Random isotopes in a harmonic square bilayer: the zero-point energy

Atoms of mass 1 on the infinite square bilayer (one layer directly above the other) have one displacement x each. A site has 4 in-plane bonds and 1 interlayer bond. A bond costs ½K(x_i − x_j)², with K = 2 (in-plane) and 1 (interlayer), and each site has a tether 4x². Independently, with probability 3/4, each atom has its mass multiplied by 1/4.
Bound the quantum ground-state energy per atom, e, with ħ = 1.

Bounds and ranges, including those in percent, are rounded outwards (lower ends down, upper ends up). Gaps and other percentages come from the printed bounds.

Let ξ = 1 or 4 be the factor on an atom's inverse mass, so that ξ_k = ⟨ξᵏ⟩ = 13/4, 49/4, 193/4, 769/4. With D the force-constant matrix in mass-weighted coordinates, e = ½ tr √D per atom. This is 2.045675 to 2.045676 if every ξ = 1, and 4.091351 to 4.091352 if every ξ = 4. It is jointly concave in the ξ's and, as a trace norm, jointly convex in their square roots. By Jensen's inequality, the uniform crystal with ξ = 13/4 gives e ≤ 3.688, and that with ξ = 49/16 = ⟨√ξ⟩² gives e ≥ 3.579. The latter is also the energy of two pure domains, up to rounding.

At most μ₀ = 1 mode per atom can have ω > 0. The moments μ_k = tr Dᵏ per atom are sums over closed walks on the atoms. Staying has the weight 17/m, and stepping along a bond −K/m. Using one atom j times brings a factor ξ_j:
μ₁ = 17ξ₁ = 221/4
μ₂ = 289ξ₂ + 17ξ₁² = 59517/16
μ₃ = 4913ξ₃ + 867ξ₁ξ₂ = 4345115/16
μ₄ = 83521ξ₄ + 19652ξ₁ξ₃ + 9891ξ₂² + 448ξ₁²ξ₂ + 160ξ₁⁴ = 331178837/16

Now 2e sums ω over the modes, and μ_k sums ω²ᵏ. By Hölder's inequality, e ≤ ½√(μ₀μ₁) ≤ 3.7166 and e ≥ ½√(μ₁³/μ₂) ≥ 3.3667. Polynomials that are nonnegative for ω ≥ 0 and have no odd power beyond ω, summed over the modes, do better:
(ω − 5)²(ω − 9)²(ω² + 28ω + 241) = ω⁶ − 257ω⁴ + 35671ω² − 246960ω + 488025 ≥ 0, so 493920e ≤ 488025μ₀ + 35671μ₁ − 257μ₂ + μ₃, or e ≤ 3.5926.
ω(ω − 6)²(ω − 9)²(31ω³ + 930ω² + 9999ω + 40500) = 31ω⁸ − 7578ω⁶ + 698463ω⁴ − 36452916ω² + 118098000ω ≥ 0, so 236196000e ≥ 36452916μ₁ − 698463μ₂ + 7578μ₃ − 31μ₄, or e ≥ 3.5232.

Such polynomials with n double roots need the moments up to μ_2n, and the best roots are Gauss nodes. The moments are exact, from an expansion in the fluctuations of ξ with the listed number of terms.
n | μ_2n/μ_(2n−1) | terms | e ≥ | e ≤ | gap/upper bound | seconds from n − 1 to n
2 | 76.2 | 555 | 3.5236 | 3.5916 | 1.9% | 0.003
3 | 80.6 | 3841 | 3.5731 | 3.5817 | 0.24% | 0.009
4 | 83.7 | 24538 | 3.57994 | 3.58106 | 0.031% | 0.04
5 | 86.2 | 149894 | 3.58065 | 3.58099 | 0.0095% | 0.3
6 | 88.1 | 898994 | 3.580876 | 3.580960 | 0.0023% | 2
In all, 3.580876 ≤ e ≤ 3.580960.

The random mixture lies 0.026% to 0.029% above two pure domains, so zero-point motion strictly favours demixing. At other probabilities, with n = 5:
probability | μ₁ | μ₂ | e ≥ | e ≤ | excess over domains
0.1 | 22.1 | 751.23 | 2.25037 | 2.25076 | 0.005% to 0.023%
0.25 | 29.75 | 1424.8125 | 2.55779 | 2.55814 | 0.02% to 0.05%
0.5 | 42.5 | 2562.75 | 3.06937 | 3.06990 | 0.02% to 0.05%
0.9 | 62.9 | 4423.23 | 3.887167 | 3.887285 | 0.009% to 0.013%